Ten spins with all-to-all anisotropic exchange: bounds from sums of squares

Ten spins ½ in a fully symmetric state have ferromagnetic couplings along x and ferromagnetic ones along y, in a field (0, 0, 5). On the 11 states of S = 5, with [S_x, S_y] = iS_z,
H = −3 S_x² − 2 S_y² − 5 S_z.
Bound the lowest eigenvalue E.

Bounds are rounded outwards (lower ones down, upper ones up). Gaps and percentages come from the printed numbers, unless stated otherwise.

A coherent state along the unit vector n has ⟨S_x²⟩ = 22.5 n_x² + 2.5, so ⟨H⟩ = −67.5 n_x² − 45 n_y² − 25 n_z − 12.5. At n = (√0.9639, 0, 0.19), E ≤ −82.31. At the unrounded minimum the curvatures of ⟨H⟩/S are 9.000 and 26.07, so harmonic fluctuations would lower its −82.315 by (√26.07 − √9.000)²/4, to −83.424 (uncertified). With m the projection on the unrounded best n, the states m = 4 and 3 lie 17.5 and 31.4 above m = 5, and |⟨5|H|3⟩| ≈ 6.36. Mixing m ≥ 3 gives E ≤ −83.566, m ≥ 1 gives E ≤ −83.696 and m ≥ −3 gives E ≤ −83.719.

Berezin–Lieb. H is an integral over coherent-state projectors, which resolve the identity, of a function found by S_x → 6 n_x and S_x² → 6·6.5 n_x² − 3. So E is at least that function's minimum on the sphere. The function is −117 n_x² − 78 n_y² − 30 n_z + 15. Adding 117 (n² − 1) and completing squares, E ≥ 15 − 117 − 15²/117 ≥ −103.93.

Real squares. Adding 3 times the Casimir S_x² + S_y² + S_z² = 30 gives H + 90 = S_y² + 3 S_z² − 5 S_z. Completing each square, E ≥ −90 − 2.5²/3 ≥ −92.09. Equality would need the sharp values S_y = 0 and S_z ≈ 0.833, against ΔS_x ΔS_y ≥ |⟨S_z⟩|/2 ≈ 0.4165. Complex squares A†A, with A linear in the spin, could also use the commutators, but here the best of them give only −92.08.

Diagonalization gives E ≤ −83.77903, which is about 1.46 below the best coherent state's −82.315. Gaps are shares of that 1.46. The harmonic estimate is too high by 24%. The best sums of squares of polynomials of degree d in the spin give these bounds, beside the (uncertified) moments of their dual solutions. Each row has its own certificate, which isn't printed.
d | operators | E ≥ | gap | ⟨S_x²⟩ | ⟨S_y²⟩ | ⟨S_z²⟩ | ⟨S_z⟩ | time
1 | 4 | −92.07743 | 568% | 29.30 | 0.01 | 0.69 | 0.83 | 20 ms
2 | 9 | −84.02550 | 17% | 23.26 | 4.96 | 1.77 | 0.86 | 60 ms
3 | 16 | −83.79122 | 0.83% | 23.30 | 4.73 | 1.96 | 0.88 | 0.2 s
4 | 25 | −83.77904 | 0.00068% | 23.31 | 4.72 | 1.97 | 0.88 | 0.4 s
exact | – | −83.77904 | – | 23.31 | 4.72 | 1.97 | 0.88 | –

For other spins, with the linear terms multiplied by S/5, the energy, that scale and each method's gap are below. The row S = 5 uses the figures above, and the others unrounded ones.
S | E ≤ | scale | Berezin–Lieb | real squares | d = 1 | d = 2
5/2 | −23.15 | 1.26 | 840% | 288% | 287% | 0.026%
5 | −83.77 | 1.46 | 1380% | 569% | 568% | 17%
10 | −321.40 | 2.64 | 1463% | 642% | 642% | 10%
20 | −1259.32 | 5.13 | 1466% | 663% | 663% | 4.9%